H in a magnetic field of 0.6 and in a tube of radius 5, odd in z: a short moment bootstrap, with its complete proof

An electron moves at distance r from a charge 1 fixed at the origin, and at distance ρ from the z axis. A magnetic field of strength 0.6 is parallel to z. In the symmetric gauge, and with spin left out, it adds 0.6²/8 times the squared distance from the axis. A hard wall confines it to ρ ≤ 5. E is the lowest level with angular momentum 0 about the z axis that is odd in z. In atomic units
  H = −∇²/2 + V, with V = 9ρ²/200 − 1/r.
A large variational calculation gives E ≈ 0.067368 (computed). The task is to bound E from below without a basis set, by a proof that can be checked by hand.

The configurations are 0 ≤ ρ ≤ r with ρ ≤ 5. The lowest state is unique and has no nodes beyond those that its symmetry forces, so it is χ times a function of r and ρ, where χ = z. As ∇²χ = 0, ∇²(χf) = χΔf, where Δf = ∇²f + 2∇χ·∇f/χ. Then
  |∇r|² = 1, |∇ρ|² = 1, ∇r·∇ρ = ρ/r, Δr = 4/r, Δρ = 1/ρ.

Let ψ be the lowest state, ⟨X⟩ the mean of X with weight |ψ|², and g = ∇ ln(ψ/χ). For any function f, ⟨f(H − E)⟩ = 0, which after integrating by parts reads
  ⟨f|g|²/2 + f(V − E) − Δf/4⟩ = 0.
For any vector field Y, integrating by parts gives
  ⟨Y·g + div Y/2⟩ = 0,
where div includes the weight |χ|², so that div(h∇v) = ∇h·∇v + hΔv. Here Y and ∇f must stay bounded near the charges, have no jumps, and grow at most like a power, so that no boundary term is left. The bootstrap keeps a few of these identities, forgets that they come from a wave function, and allows any probability distribution of the configuration and of g that satisfies them. The bound is the lowest energy of any allowed distribution. An identity that this distribution already satisfies can't improve it alone. One that it violates may not either, if other distributions tie with it. To prove a bound, add the identities with multipliers, so that f and Y become sums. Completing the square in g gives
  ⟨f(V − E) − Δf/4 + div Y/2 − |Y|²/(2f)⟩ ≤ 0, provided that f ≥ 0.
So if the function in these brackets is nowhere negative with E₀ in place of E, then (E − E₀)⟨f⟩ ≥ 0, and E ≥ E₀. “Proved” means that this was verified rigorously for all configurations by Bernstein subdivision. Proved bounds are rounded outwards. Limits are for ε → 0⁺, and a vanishing probability can still add to a mean that is large there. The distributions are rounded, so they meet even the kept identities only to within about 3% of their terms.

Each round scans a list of 10 simple identities for single additions, taking each f with its matching Y. It also looks for groups, by adding all the identities up to some degree and, if they gain, dropping the least useful in turn. It sets aside additions that gain too little, are numerically doubtful, or would bring more than 6 new identities or 9 in all. Of the rest it keeps the one with the largest estimate of ln(old gap/new gap)/(n + 1), even if another has a better bound. Here n is the number of identities added, and the gap is to the computed E. Any other additions shown are picked afterwards, and only if their bounds are worse and don't nearly tie. The tests on the distributions also come afterwards, and play no part in the choice.

Start with (1) and (2):
  (1) f = 1: ⟨|g|²⟩/2 + 9⟨ρ²⟩/200 − ⟨1/r⟩ − E = 0.
  (2) Y = ∇r: ⟨∇r·g⟩ + 2⟨1/r⟩ = 0.
With f = 1 and Y = 0.5∇r, E ≥ −0.125 is proved.
The allowed distribution with the lowest energy is about this one (computed), which no wave function has:
  probability 1 at r = 5, ρ = 0 (along the axis), with g = −0.5∇r
  probability 0.05ε at r = ε, ρ = 0 (at the origin, along the axis), with g = −0.5∇r

Round 1. Some of the candidate identities, tested on this distribution with E = −0.125:
  (3) Y = ρ∇ρ: ⟨ρ∇ρ·g⟩ + 1 = 0.
    Here the left side is 0 + 1.00 ≈ 1.00.
  (4) f = r: ⟨r|g|²⟩/2 − ⟨1/r⟩ − 1 + 9⟨rρ²⟩/200 − E⟨r⟩ = 0.
    Here the left side is 0.63 − 0.25 − 1.00 + 0 + 0.63 ≈ 0.01.
  (5) Y = r∇r: ⟨r∇r·g⟩ + 5/2 = 0.
    Here the left side is −2.50 + 2.50 ≈ 0.00.
  (6) Y = ρ²∇r: ⟨ρ²∇r·g⟩ + 3⟨ρ²/r⟩ = 0.
    Here the left side is 0 + 0 ≈ 0.00.
Adding identities to those kept so far would give (computed):
  (3): E ≥ 0.010
  (4) and (5): no gain (meaning under about 1% of what is left to gain)
  (6): no gain
Keep (3). With f = 1 and Y = 0.55∇r + 0.16ρ∇ρ, E ≥ 0.008 is proved.
The allowed distribution with the lowest energy is about this one (computed), which no wave function has:
  probability 0.67 at r = 1.8, ρ = 1.8 (perpendicular to the axis), with g = −0.55∇r − 0.288∇ρ
  probability 0.33 at r = 1/ε, ρ = 0 (far away, along the axis), with g = −0.55∇r

Round 2. Some of the candidate identities, tested on this distribution with E = 0.008:
  (4) as above.
    Here the left side tends to +∞.
  (5) as above.
    Here the left side tends to −∞.
  (6) as above.
    Here the left side is −1.82 + 3.62 ≈ 1.80.
  (7) f = ρ²: ⟨ρ²|g|²⟩/2 − 1 − ⟨ρ²/r⟩ + 9⟨ρ⁴⟩/200 − E⟨ρ²⟩ = 0.
    Here the left side is 0.76 − 1.00 − 1.21 + 0.32 − 0.02 ≈ −1.15.
  (8) f = r²: ⟨r²|g|²⟩/2 − 5/2 − ⟨r⟩ + 9⟨r²ρ²⟩/200 − E⟨r²⟩ = 0.
    Here the left side tends to +∞.
  (9) Y = r²∇r: ⟨r²∇r·g⟩ + 3⟨r⟩ = 0.
    Here the left side tends to −∞.
Adding identities to those kept so far would give (computed):
  (4) and (5): no gain
  (6) and (7): E ≥ 0.054
  (8) and (9): no gain
Keep (6) and (7). Leaving one of them out would give, for example (computed):
  (6) alone: E ≥ 0.035
  (7) alone: E ≥ 0.020
With none left out, the optimum is near f = 1 + 0.0322ρ² and Y = (0.5 + 0.0527ρ²)∇r + 0.211ρ∇ρ.
The search goes on, and adds identities in one more round. A short proof is then sought for each round in turn, from the last back, and this is the latest round that gives one. The best bound proved along the way, by Bernstein subdivision, is E ≥ 0.0619, with f = 1 + 0.267r + 0.007ρ² and Y = (0.6337 + 0.184r + 0.012ρ²)∇r + (0.076ρ + 0.08rρ)∇ρ.

No short proof is found for E₀ = 0.052 or 0.05, so settle for E₀ = 0.04. Try larger and larger scales for the multipliers, rounding them to whole numbers one at a time and optimizing the rest again. The shortest proof found has f = 100 + 3ρ² and Y = (50 + 5ρ²)∇r + 21ρ∇ρ. Then
  Δf = 12
  div Y = 200/r + 42 + 30ρ²/r
  |Y|² = (50 + 5ρ²)² + 42ρ²(50 + 5ρ²)/r + 441ρ²
  U = f(V − E₀) − Δf/4 + div Y/2 = 14 + 12ρ²/r + 4.38ρ² + 0.135ρ⁴
No term of f is negative, so it remains to show that 2fU ≥ |Y|². Multiply by D = 100r, which is positive:
  2DU = 2800r + 2400ρ² + 876rρ² + 27rρ⁴
  D|Y|² = 250000r + 210000ρ² + 94100rρ² + 21000ρ⁴ + 2500rρ⁴
  N = D(2fU − |Y|²) = 30000r + 30000ρ² + 1900rρ² − 13800ρ⁴ + 2828rρ⁴ + 81rρ⁶
Put r = 5v + w and ρ = 5v, with 0 ≤ v ≤ 1 and w ≥ 0. Then
  N = 150000v + 30000w + 750000v² + 237500v³ + 47500v²w − 8625000v⁴ + 8837500v⁵ + 1767500v⁴w + 6328125v⁷ + 1265625v⁶w
Rounding each coefficient down gives N ≥ 1000Q, where
  Q = 150v + 30w + 750v² + 230v³ + 47v²w − 8700v⁴ + 8800v⁵ + 1700v⁴w + 6300v⁷ + 1200v⁶w
    = 60v(1 + 15v)(1 − 3v²)² + 30v(1 − v)⁵(3 + 10v + 36v²) + 30w + 110v³ + 47v²w + 10v⁵ + 1700v⁴w + 1290v⁶ + 1200v⁷ + 1200v⁶w + 1080v⁸
In the final forms, every term is a product of squares and of factors that are nonnegative in the allowed ranges, so N ≥ 0 everywhere, and E ≥ 0.04.